Testing the pair occupations of four fermion modes

Let pᵢ = ⟨nᵢ⟩ and pᵢⱼ = ⟨nᵢnⱼ⟩, in percent. Does any state, with any mixture of particle numbers, have these values?
  (a) p₁ = 36, p₂ = 46, p₃ = 46, p₄ = 44, p₁₂ = 10, p₁₃ = 12, p₁₄ = 6, p₂₃ = 14, p₂₄ = 12, p₃₄ = 14
  (b) p₁ = 55, p₂ = 80, p₃ = 60, p₄ = 15, p₁₂ = 50, p₁₃ = 30, p₁₄ = 0, p₂₃ = 55, p₂₄ = 15, p₃₄ = 15
  (c) p₁ = 45, p₂ = 30, p₃ = 30, p₄ = 35, p₁₂ = 10, p₁₃ = 30, p₁₄ = 25, p₂₃ = 10, p₂₄ = 0, p₃₄ = 10
  (d) p₁ = 55, p₂ = 40, p₃ = 70, p₄ = 35, p₁₂ = 20, p₁₃ = 40, p₁₄ = 25, p₂₃ = 20, p₂₄ = 35, p₃₄ = 25

(a) A two-body density matrix must obey the N-representability conditions D, G and Q. Their diagonal parts say that a pair's four outcomes have nonnegative probabilities, pᵢⱼ, pᵢ − pᵢⱼ, pⱼ − pᵢⱼ and 100 − pᵢ − pⱼ + pᵢⱼ:
modes | both | first only | second only | neither
1 2 | 10 | 26 | 36 | 28
1 3 | 12 | 24 | 34 | 30
1 4 | 6 | 30 | 38 | 26
2 3 | 14 | 32 | 32 | 22
2 4 | 12 | 34 | 32 | 22
3 4 | 14 | 32 | 30 | 24
For three modes, the unknown ⟨nᵢnⱼnₖ⟩ cancels between opposite outcomes. All three agree with probability 100 − pᵢ − pⱼ − pₖ + pᵢⱼ + pᵢₖ + pⱼₖ (the T1 condition), and i alone differs with pᵢ − pᵢⱼ − pᵢₖ + pⱼₖ (T2):
modes | agree | each alone differs
1 2 3 | 8 | 28, 34, 30
1 2 4 | 2 | 32, 30, 36
1 3 4 | 6 | 32, 26, 36
2 3 4 | 4 | 34, 30, 32

All pass. But X = n₁ + n₂ + n₃ + n₄ − 1 is a whole number, so X(X − 1)/2 ≥ 0. As n² = n, its mean in percent would be
  100 − p₁ − p₂ − p₃ − p₄ + p₁₂ + p₁₃ + p₁₄ + p₂₃ + p₂₄ + p₃₄ = 100 − 36 − 46 − 46 − 44 + 10 + 12 + 6 + 14 + 12 + 14 = −4,
so no state has these values.

(b) For pairs:
modes | both | first only | second only | neither
1 2 | 50 | 5 | 30 | 15
1 3 | 30 | 25 | 30 | 15
1 4 | 0 | 55 | 15 | 30
2 3 | 55 | 25 | 5 | 15
2 4 | 15 | 65 | 0 | 20
3 4 | 15 | 45 | 0 | 40
For triples:
modes | agree | each alone differs
1 2 3 | 40 | 30, 5, 25
1 2 4 | 15 | 20, 15, 50
1 3 4 | 15 | 40, 15, 30
2 3 4 | 30 | 25, 5, 40

All pass, and a mixture of occupations has these values: 15% 0000, 15% 0110, 15% 0111, 5% 1010, 25% 1100, 25% 1110.

(c) For pairs:
modes | both | first only | second only | neither
1 2 | 10 | 35 | 20 | 35
1 3 | 30 | 15 | 0 | 55
1 4 | 25 | 20 | 10 | 45
2 3 | 10 | 20 | 20 | 50
2 4 | 0 | 30 | 35 | 35
3 4 | 10 | 20 | 25 | 45
For triples:
modes | agree | each alone differs
1 2 3 | 45 | 15, 40, 0
1 2 4 | 25 | 10, 45, 20
1 3 4 | 55 | 0, 15, 30
2 3 4 | 25 | 30, 10, 35

All pass, and a mixture of occupations has these values: 25% 0000, 10% 0001, 20% 0100, 15% 1001, 10% 1010, 10% 1011, 10% 1110.

(d) For pairs:
modes | both | first only | second only | neither
1 2 | 20 | 35 | 20 | 25
1 3 | 40 | 15 | 30 | 15
1 4 | 25 | 30 | 10 | 35
2 3 | 20 | 20 | 50 | 10
2 4 | 35 | 5 | 0 | 60
3 4 | 25 | 45 | 10 | 20
For triples:
modes | agree | each alone differs
1 2 3 | 15 | 15, 40, 30
1 2 4 | 50 | 45, 10, −5
1 3 4 | 30 | 15, 30, 25
2 3 4 | 35 | 10, 60, −5

The negative entry for modes 1, 2 and 4 rules them out. In another form, X = n₁ + n₂ − n₄ is a whole number, so X(X − 1)/2 ≥ 0. Its mean in percent would be
  p₄ + p₁₂ − p₁₄ − p₂₄ = 35 + 20 − 25 − 35 = −5,
so no state has these values.